The order of the levels of a Klapisch-type model potential

In the continuum in three dimensions, H = −½∇² + V(r) in atomic units, with V(r) = −(1 + 18e^(−4r) + 2r e^(−2r))/r. A level's label starts with its number of radial nodes plus ℓ + 1. In what order do the lowest levels come, and how short a proof does each step have?

Bounds are rounded outwards (lower ones down, upper ones up), and each staircase's heights away from the curve that it bounds, sometimes with an extra margin. Gaps between levels come from the printed numbers.

At a fixed energy ε, w = √r times the radial function obeys w″ = Qw in the variable ln r, with Q = (ℓ + ½)² + 2r²(V − ε). By Sturm's theorem its zeros count the sector's levels below ε, and raising Q can only remove zeros. So a staircase above Q can prove that one level is below ε, and a staircase below Q that the next is above. The table lists consecutive levels from a validated integration, with the running number of states, not counting spin. It then gives the gap to the next level, between the middles of their intervals and relative to the lower one's binding energy, a separating ε, and the fewest steps found for the two staircases, with at most 60 each and round radii.

level | E between | states | gap | ε | steps
1s | −120.4 and −120.3 | 1 | 95% | −41 | 5 + 4
2s | −6.375 and −6.374 | 2 | 45% | −4.4 | 30 + 23
2p | −3.491 and −3.490 | 5 | 92% | −1.2 | 9 + 7
3s | −0.2776 and −0.2775 | 6 | 54% | −0.17 | 10 + 5
3p | −0.1273 and −0.1272 | 9 | 30% | −0.11 | 16 + 20
4s | −0.08944 and −0.08943 | 10 | 37% | – | none found
4p | −0.056057 and −0.056056 | 13 | 0.62% | – | none found
3d | −0.055711 and −0.055710 | 18 | 21% | −0.052 | 15 + 25
5s | −0.04406 and −0.04405 | 19 | – | – | –

Three of these pairs of staircases are written out below. On a step of height ±k², let a be k times its length in ln r. Then y = w′/w becomes k(y + k tanh a)/(k + y tanh a) for +k², and k(y − k tan a)/(k + y tan a) for −k². A finite first step starts w at y = k, and the last step adds a zero if it's entered with y < −k. A wall is an infinitely high step, which starts w at zero or ends the count. Each row gives the radius where a step ends, its height (proved in interval arithmetic), a, the new y and the zeros so far. The proof itself uses unrounded a and y.

For 2p < −1.2, Q = 2.25 − 2r + 2.4r² − 4r²e^(−2r) − 36r e^(−4r), and a staircase above Q must give at least one zero:
r | height | a | y | zeros
0.057 | 2.26 | – | 1.503 | 0
0.097 | 0.5 | 0.3759 | 0.9964 | 0
0.14 | −0.32 | 0.2076 | 0.6399 | 0
0.195 | −0.92 | 0.3178 | 0.2660 | 0
0.4 | −1.36 | 0.8379 | −0.8214 | 0
0.57 | −0.62 | 0.2789 | −1.493 | 0
0.88 | 0.88 | 0.4074 | −2.933 | 0
1.85 | 6.39 | 1.878 | 4.851 | 1
∞ | wall | – | – | 1

For 3s > −1.2, Q = 0.25 − 2r + 2.4r² − 4r²e^(−2r) − 36r e^(−4r), and a staircase below Q must give at most two zeros:
r | height | a | y | zeros
0.0045 | 0.08 | – | 0.2828 | 0
0.012 | −0.19 | 0.4275 | 0.06501 | 0
0.0245 | −0.6 | 0.5529 | −0.3926 | 0
0.047 | −1.25 | 0.7284 | −2.024 | 0
0.8 | −3.6 | 5.378 | 0.1665 | 2
1.4 | −1.51 | 0.6877 | −0.7585 | 2
∞ | 1.49 | – | k ≈ 1.221 | 2

For 3s < −0.17, Q = 0.25 − 2r + 0.34r² − 4r²e^(−2r) − 36r e^(−4r), and a staircase above Q must give at least three zeros:
r | height | a | y | zeros
0.011 | 0.26 | – | 0.5099 | 0
0.0245 | −0.15 | 0.3101 | 0.2713 | 0
0.04 | −0.6 | 0.3797 | −0.03318 | 0
0.06 | −1.06 | 0.4175 | −0.4969 | 0
0.19 | −1.58 | 1.449 | 4.831 | 1
0.53 | −3.39 | 1.889 | −1.495 | 1
3.7 | −2.52 | 3.085 | −1.334 | 2
5.3 | −0.8 | 0.3214 | −3.240 | 2
8.3 | 7.08 | 1.194 | 80.38 | 3
∞ | wall | – | – | 3

For 3p > −0.17, Q = 2.25 − 2r + 0.34r² − 4r²e^(−2r) − 36r e^(−4r), and a staircase below Q must give at most one zero:
r | height | a | y | zeros
0.064 | 0.32 | – | 0.5657 | 0
0.13 | −0.84 | 0.6495 | −0.08873 | 0
0.82 | −1.78 | 2.457 | 0.9484 | 1
6.4 | −0.81 | 1.849 | −1.525 | 1
∞ | 3.37 | – | k ≈ 1.836 | 1

For 3p < −0.11, Q = 2.25 − 2r + 0.22r² − 4r²e^(−2r) − 36r e^(−4r), and a staircase above Q must give at least two zeros:
r | height | a | y | zeros
0.064 | 2.26 | – | 1.503 | 0
0.096 | 0.33 | 0.2329 | 1.023 | 0
0.13 | −0.32 | 0.1715 | 0.7041 | 0
0.165 | −0.84 | 0.2185 | 0.4276 | 0
0.215 | −1.22 | 0.2924 | 0.08525 | 0
0.47 | −1.56 | 0.9768 | −1.602 | 0
2.05 | −0.7 | 1.232 | 0.8962 | 1
2.65 | −1.22 | 0.2836 | 0.4645 | 1
3.4 | −1.64 | 0.3192 | 0.03687 | 1
5.6 | −2.05 | 0.7144 | −1.179 | 1
6.6 | −1.36 | 0.1916 | −1.747 | 1
7.6 | −0.24 | 0.06911 | −2.365 | 1
8.9 | 1.88 | 0.2165 | −3.279 | 1
11 | 6.88 | 0.5557 | −5.297 | 1
15 | 21.76 | 1.447 | 68.39 | 2
∞ | wall | – | – | 2

For 4s > −0.11, Q = 0.25 − 2r + 0.22r² − 4r²e^(−2r) − 36r e^(−4r), and a staircase below Q must give at most three zeros:
r | height | a | y | zeros
0.00265 | 0.15 | – | 0.3873 | 0
0.0059 | 0.03 | 0.1386 | 0.3143 | 0
0.01 | −0.12 | 0.1828 | 0.2144 | 0
0.015 | −0.29 | 0.2183 | 0.08716 | 0
0.021 | −0.49 | 0.2355 | −0.07848 | 0
0.027 | −0.68 | 0.2072 | −0.2570 | 0
0.035 | −0.92 | 0.2489 | −0.5374 | 0
0.046 | −1.23 | 0.3031 | −1.042 | 0
0.068 | −1.77 | 0.5200 | −3.271 | 0
0.18 | −3.35 | 1.782 | 0.5646 | 1
0.64 | −3.79 | 2.470 | 2.747 | 2
0.82 | −3.18 | 0.4420 | 1.101 | 2
1.55 | −2.88 | 1.081 | −0.9382 | 2
2.15 | −3.3 | 0.5944 | −3.328 | 2
6.6 | −4.31 | 2.329 | −0.4207 | 3
7.9 | −3.37 | 0.3301 | −1.139 | 3
9.4 | −1.83 | 0.2352 | −1.833 | 3
11.5 | 0.88 | 0.1892 | −2.612 | 3
16 | 6.34 | 0.8315 | −3.054 | 3
∞ | 24.56 | – | k ≈ 4.956 | 3